The order of 2 forms of HP₂⁻, by two-sided energy bounds

A. HPP⁻ lies in the yz plane, with z pointing from P to P′ and H on the +y side. It has P–H = 1.50 Å, P–P′ = 2.02 Å and ∠HPP′ = 108°. Its state is the lowest ¹A′ in Cs, from 9a′² 10a′² 11a′² 12a′² 3a″² 13a′².
B. HPP⁻ lies in the yz plane, with z pointing from P to P′ and H on the +y side. It has P–H = 1.45 Å, P–P′ = 2.14 Å and ∠HPP′ = 98°. Its state is the lowest ³A″ in Cs, from 9a′² 10a′² 11a′² 12a′² 3a″² 13a′¹ 4a″¹.

At each geometry Ĥ is the Coulomb Hamiltonian of 12 electrons (20 more are frozen) in 9 orbitals: the highest occupied orbitals of restricted Hartree–Fock in aug-cc-pVDZ, and the virtual combinations that complete the STO-3G space by largest overlap. Its rounded integrals define a finite-basis problem, not the continuum one. Bound the energy differences, in mEh, from k Lanczos steps on each Hartree–Fock (HF) determinant. Bounds are rounded outwards. Widths are taken from the printed bounds; other table entries, intermediate steps and diagnostics use unrounded values.

As exceptions, Ritz differences, bounds on differences and percentages based on them come from bounds that are already rounded.

Count each spectrum from its own HF energy (−682.044 Eh for A), so that the first Lanczos element is a₁ = 0. Later diagonal elements are a_k, and off-diagonal ones b_k. β is the second level rounded down, proved by an untimed Cholesky factorization of the whole matrix with its lowest state lifted. Percentages are the largest uncertified weights of excitations.
form | HF energy | states | second level | β | largest part of b₁² | b₁ | a₂ | b₂
A | 0 | 1316 | 79% 3a″ → 4a″ | 211 | 11% 3a″² → 4a″² | 265.00 | 1258.64 | 506.29
B | −3.34661 | 1722 | 81% 12a′ → 13a′ | 62 | 13% 11a′² → 15a′² | 213.20 | 1234.48 | 442.52

The lowest Ritz value U is an upper bound, and Temple's U − σ²/(β − U) a lower one. Lehmann's, the best from the same moments, is the lowest level after adding the diagonal element that makes β an eigenvalue. Take k = 2. For A, U = 1258.64/2 − √(1258.64²/4 + 265.00²) ≈ −53.52, with the residual σ = 506.29×53.52/√(265.00² + 53.52²) = 100.23, so Temple gives −53.52 − 100.23²/264.52 ≈ −91.5. Lehmann's extra element is 211 + 506.29²/(1258.64 − 211 + 265.00²/211) = 396.7, which gives −86.3. For B, U = 1234.48/2 − √(1234.48²/4 + 213.20²) ≈ −35.78, with the residual σ = 442.52×35.78/√(213.20² + 35.78²) = 73.24, so Temple gives −35.78 − 73.24²/97.78 ≈ −90.7. Lehmann's extra element is 62 + 442.52²/(1234.48 − 62 + 213.20²/62) = 164.8, which gives −85.0.

To enclose the difference between B and A (uncertified, 17.46), start from that of the HF energies, add a bound on the first one's correlation energy, and subtract the opposite bound on the second's. The correlation energies shown use Lehmann's bound:
k | ms | correlation, A | correlation, B | Ritz difference (no bound) | Temple | Lehmann | width/difference
1 | 4 | [−332.9, 0] | [−733.2, 0] | −3.3 | [−736.6, 329.6] | [−736.6, 329.6] | 61
2 | 9 | [−86.3, −53.5] | [−85.0, −35.7] | 14.5 | [−40.6, 52.5] | [−34.9, 47.3] | 4.7
3 | 13 | [−66.2, −59.4] | [−49.5, −39.3] | 16.75 | [3.5, 25.8] | [6.5, 23.6] | 0.98
4 | 17 | [−63.0, −60.8] | [−43.2, −40.2] | 17.25 | [12.7, 20.9] | [14.2, 19.5] | 0.30
6 | 26 | [−61.98, −61.66] | [−41.37, −40.75] | 17.56 | [16.08, 18.27] | [16.94, 17.89] | 0.054
8 | 34 | [−61.857, −61.811] | [−41.15, −40.95] | 17.51 | [16.834, 17.629] | [17.314, 17.561] | 0.014
10 | 42 | [−61.847, −61.840] | [−41.068, −41.019] | 17.47 | [17.345, 17.496] | [17.425, 17.482] | 0.0033
12 | 50 | [−61.846, −61.844] | [−41.049, −41.035] | 17.46 | [17.419, 17.466] | [17.448, 17.465] | 0.00097

Against the uncertified −61.85 and −41.04, the printed upper bounds at k = 4 are off by 1.05 and 0.84, which cancel to 0.21 in their difference. In the enclosure they add, along with Lehmann's 1.15 and 2.16, to 5.2 before its own rounding. The first row to prove that B lies above A is k = 3. Hartree–Fock has them the other way round, by 3.3.

form | largest weights (uncertified) | correlation, k = 12 | above A | kJ/mol | CCSD(T), kJ/mol
A | 94% RHF and 1.9% 3a″² → 4a″² | [−61.846, −61.844] | 0 | 0 | 0
B | 95% ROHF and 1.0% 12a′ 3a″ → 4a″ 14a′ | [−41.049, −41.035] | [17.448, 17.465] | [45.80, 45.86] | 34.3

No other symmetry of the same spin in this space falls below these bounds. The last column, uncertified, correlates the valence electrons in all of aug-cc-pVDZ. It puts B 25% below the middle of its interval, an effect of the small space that the bounds do not cover.